First hole band in a continuum model of twisted bilayer WSe₂ at 4.5°, with a 20 meV bias

Take a moiré period of 4.2 nm and a mass of 0.43 mₑ, rounded so that a wave p = (h, j), in reciprocal vectors 60° apart, costs 264|p|² = 264(h² + hj + j²) meV. Summing over g = (1, 0), (−1, 1), (0, −1), and with illustrative couplings, one valley's holes see −42 Σ cos(g·r + 90°) + 10 in layer 1 and −42 Σ cos(g·r − 90°) − 10 in layer 2. Tunnelling out of layer 2 multiplies by −18 Σ exp(iq·r), over q = (−1/3, −1/3), (2/3, −1/3), (−1/3, 2/3). Bloch vector k has p = k + G + K in layer 1 and k + G − K in layer 2, with K = (1/3, 1/3). G is any reciprocal vector. With bands E₁(k) ≤ E₂(k) ≤ …, bound the first one's width W and the gap Δ = min E₂ − max E₁, and test whether the band is topological.

Bounds not marked as approximate are rounded outwards (lower ones down, upper ones up), scaled squared distances up and margins down. Percentages and bounds on W and Δ come from the printed numbers.

The potential is at least −119.2 and the tunnelling at most 54 in norm, so H ≥ 264|p|² − 173.2. Using that on the waves beyond a cutoff, in the Schur complement, gives a lower matrix to set against Ritz's. At Γ and ±K, combine each wave with its turns by 120°, which takes (1, 0) to (−1, 1), and by 240°, weighted by 1, ωᵐ and ω²ᵐ, with ω = exp(2πi/3). H conserves this rotation index m, and the waves with |p|² ≤ 1/3 give these small matrices:

k | m | layer: diagonal entry | size of coupling | lowest level ≤ | with more waves
Γ | 0 | 1: 88 + 10 − 42 cos 90° = 98; 2: 88 − 10 − 42 cos 90° = 78 | 36 | 50.7 | [48.2, 48.3]
Γ | 1 | 1: 88 + 10 − 42 cos 210° ≈ 134.37; 2: 88 − 10 − 42 cos 210° ≈ 114.37 | 18 | 103.8 | [91.4, 91.5]
Γ | 2 | 1: 88 + 10 − 42 cos 330° ≈ 61.63; 2: 88 − 10 − 42 cos 330° ≈ 41.63 | 18 | 31.1 | [27.6, 27.7]
K | 0 | 1: 88 + 10 − 42 cos 90° = 98; 2: −10 | 18√3 | −18.3 | [−27.3, −27.2]
K | 1 | 1: 88 + 10 − 42 cos 330° ≈ 61.63 | – | 61.7 | [52.9, 53.0]
K | 2 | 1: 88 + 10 − 42 cos 210° ≈ 134.37 | – | 134.4 | [120.7, 120.8]
−K | 0 | 1: 10; 2: 88 − 10 − 42 cos 90° = 78 | 18√3 | −2.1 | [−10.5, −10.4]
−K | 1 | 2: 88 − 10 − 42 cos 330° ≈ 41.63 | – | 41.7 | [33.3, 33.4]
−K | 2 | 2: 88 − 10 − 42 cos 210° ≈ 114.37 | – | 114.4 | [102.4, 102.5]

In the whole zone |k| ≤ 1/√3, and one lower matrix serves for all levels below 54 if the omitted waves lie higher:

waves | omitted waves at least | upper − lower for E₁ and E₂ at the corners
24 | 264(√(13/3) − 1/√3)² − 173.2 ≈ 424 | up to about 0.89
42 | 264(√(19/3) − 1/√3)² − 173.2 ≈ 820 | up to about 0.011

The rotations and a mirror with complex conjugation leave 1/6 of the zone, a triangle with corners Γ = (0, 0), K′ = (2/3, −1/3) and K = (1/3, 1/3) (K′ is equivalent to −K). Cut it into cells, and let μ ≤ E₁ be the lower matrix's least eigenvalue. For any point c, μ − 264|k − c|² is concave in k, so its least value at the corners bounds the whole cell. With rounded entries, four triangles give E₁ ≥ −32.2:

corners | μ there | c | 264 × squared distance to c | least difference
Γ, (1/3, −1/6), (1/6, 1/6) | 27.6, 3.4, −8.9 | (0.2, 0.09) | 17.5, 13.1, 1.2 | −10.1
(1/6, 1/6), (1/3, −1/6), K | −8.9, 3.4, −27.3 | (0.33, 0.2) | 8.8, 35.2, 4.9 | −32.2
(1/3, −1/6), (1/2, 0), K | 3.4, −11.9, −27.3 | (0.33, 0.2) | 35.2, 9.3, 4.9 | −32.2
(1/3, −1/6), K′, (1/2, 0) | 3.4, −10.5, −11.9 | (0.58, −0.16) | 16.6, 6.0, 5.1 | −17.0

From above, freeze each cell's lowest state at its centre. Its energy is convex in k, so the corners prove E₁ ≤ 37.7:

corners | frozen state's energy there
Γ, (1/6, −1/12), (1/6, 1/6) | 37.7, 24.0, −0.7
(1/6, −1/12), (1/3, −1/6), (1/6, 1/6) | 21.9, 13.1, 3.1
(1/6, 1/6), (1/3, −1/6), K | −8.1, 28.0, −22.9
(1/3, −1/6), K′, K | 13.1, 18.0, 5.8

E₂ is bounded from below like E₁, after adding to the lower matrix a large multiple of the projector on the centre's lowest state, which has rank one. Conversely, E₁ ≤ −27.285 at K, E₁ ≥ 27.676 at Γ and E₂ ≤ 19.641 at about (0.535, −0.070), found by the bisection below, so Δ ≤ −8.035 and W ≥ 54.961. The slack is the distance to that, as a share of it. Now bisect the worst cell repeatedly, each half keeping its parent's bound if that is better. Here the corner values and distances aren't rounded.

triangles, at most | min E₁ ≥ | max E₁ ≤ | min E₂ ≥ | W ≤ | slack | time
4 | −32.1 | 37.7 | 10.4 | 69.8 | 27% | 93 ms
16 | −27.295 | 27.714 | 19.170 | 55.009 | 0.087% | 0.4 s
64 | −27.295 | 27.714 | 19.632 | 55.009 | 0.087% | 1.0 s

So 54.961 ≤ W ≤ 55.009 and −8.082 ≤ Δ ≤ −8.035 meV. The bands overlap in energy, so these bounds don't show that band 1 is separate, or decide its Chern number.

As the bias (half of which is added to layer 1, and half taken from the last layer) varies from its 20 meV, these are the lowest state's m and the least margin by which it lies below the next:

bias | Γ | K | −K
0 | 2, by 18 | 0, by 61 | 0, by 61
5 | 2, by 18 | 0, by 66 | 0, by 57
15 | 2, by 19 | 0, by 75 | 0, by 48
40 | 2, by 24 | 0, by 99 | 0, by 26
80 | 2, by 29 | 0, by 136 | 1, by 2.6

So bands 1 and 2 touch at −K between 40 and 80.